Frustrating spins 7/2 on a centred tetrahedron

All 5 sites have spin s = 7/2. H = Σ J Sᵢ·Sⱼ over 10 bonds:
J = 4 on 1–3, 2–3, 3–4
J = 3 on 1–5, 2–5, 4–5
J = x on 1–2, 1–4, 2–4, 3–5
As x rises from 0, bound the first point x* at which the ground state's total spin changes.

Bounds are rounded outwards (lower ones down, upper ones up), and the intercepts and slopes of the states' lines are rounded up. Percentages come from the printed bounds.

Write H = A + xB. For x ≤ 0, Lieb–Mattis applies to the sublattices {1,2,4} and {3,5}, of spins 3×7/2 = 21/2 and 2×7/2 = 7, so S = 7/2. Let E be the lowest energy with S = 7/2, and F that of the other 17 sectors. Certified diagonalization (0.1 s) gives, at x = 0:
S | multiplets | energy ≥ | slope ⟨B⟩ ≤
1/2 | 80 | −208.251 | 20.501
3/2 | 154 | −232.751 | 29.001
5/2 | 216 | −257.251 | 38.501
7/2 | 260 | −281.751 | 49.001
9/2 | 280 | −266.518 | 48.859
11/2 | 280 | −247.863 | 48.692
13/2 | 264 | −225.764 | 48.507
The 11 sectors left out have energy ≥ −200.190.

Split B into solvable pieces, with S(…) summing spins:
  0.5 S(1,2,4)² ≥ 0.5×(1/2)×(3/2) = 0.375
  S₃·S₅ ≥ −(7/2)×(7/2 + 1) = −15.75
Subtract the squares' s(s+1) terms, 1.5×15.75 = 23.625. So B ≥ 0.375 − 15.75 − 23.625 = −39. By Weyl, F ≥ −266.518 − 39x while E's state at x = 0 gives E ≤ −281.749 + 49.001x, so x* ≥ 15.231/88.001 ≥ 0.173.

E and F are concave, so they lie above their chords and below their states' lines ⟨A⟩ + x⟨B⟩. The spin holds while one of E's lines is under F's chords, and has changed once one of F's lines is under E's chords. A coarse scan first finds the spin changed at x = 3, so start there.
x = 3: E ≥ −134.751 with line −281.749 + 49.001x, and F ≥ −146.751 (S = 1/2) with line −208.249 + 20.501x.
  −281.749 + 49.001x minus F's chord is −15.231 at 0 and 12.005 at 3, so x* ≥ 3×15.231/27.236 ≥ 1.67.
  −208.249 + 20.501x minus E's chord is 73.502 at 0 and −11.995 at 3, so x* ≤ 3×73.502/85.497 ≤ 2.58.
x = 2: E ≥ −183.751 with line −281.749 + 49.001x, and F ≥ −180.251 (S = 5/2) with line −257.249 + 38.501x.
  [0, 2] is safe: at worst, at 2, −183.747 < −180.251.
  −281.749 + 49.001x minus F's chord is −3.496 at 2 and 12.005 at 3, so x* ≥ 2 + 1×3.496/15.501 ≥ 2.22.
  −257.249 + 38.501x minus E's chord is 3.504 at 2 and −6.995 at 3, so x* ≤ 2 + 1×3.504/10.499 ≤ 2.3338.
x = 2.4: E ≥ −164.151 with line −281.749 + 49.001x, and F ≥ −164.851 (S = 5/2) with line −257.249 + 38.501x.
  −281.749 + 49.001x minus F's chord is −3.496 at 2 and 0.7044 at 2.4, so x* ≥ 2 + 0.4×3.496/4.2004 ≥ 2.3329.

So 2.3329 ≤ x* ≤ 2.3338. The width is 0.039% of the lower end, and Weyl's bound reached 7.4% of that end. To first order in x, S = 5/2 would cross at (−257.251 + 281.751)/(49.001 − 38.501) ≈ 2.33. Classical spins start to cant near 2.33. Further diagonalization finds a ground state with S = 5/2 at x = 2.34; S = 1/2 at x = 3, 4.5, 6, 9, 15 and 30.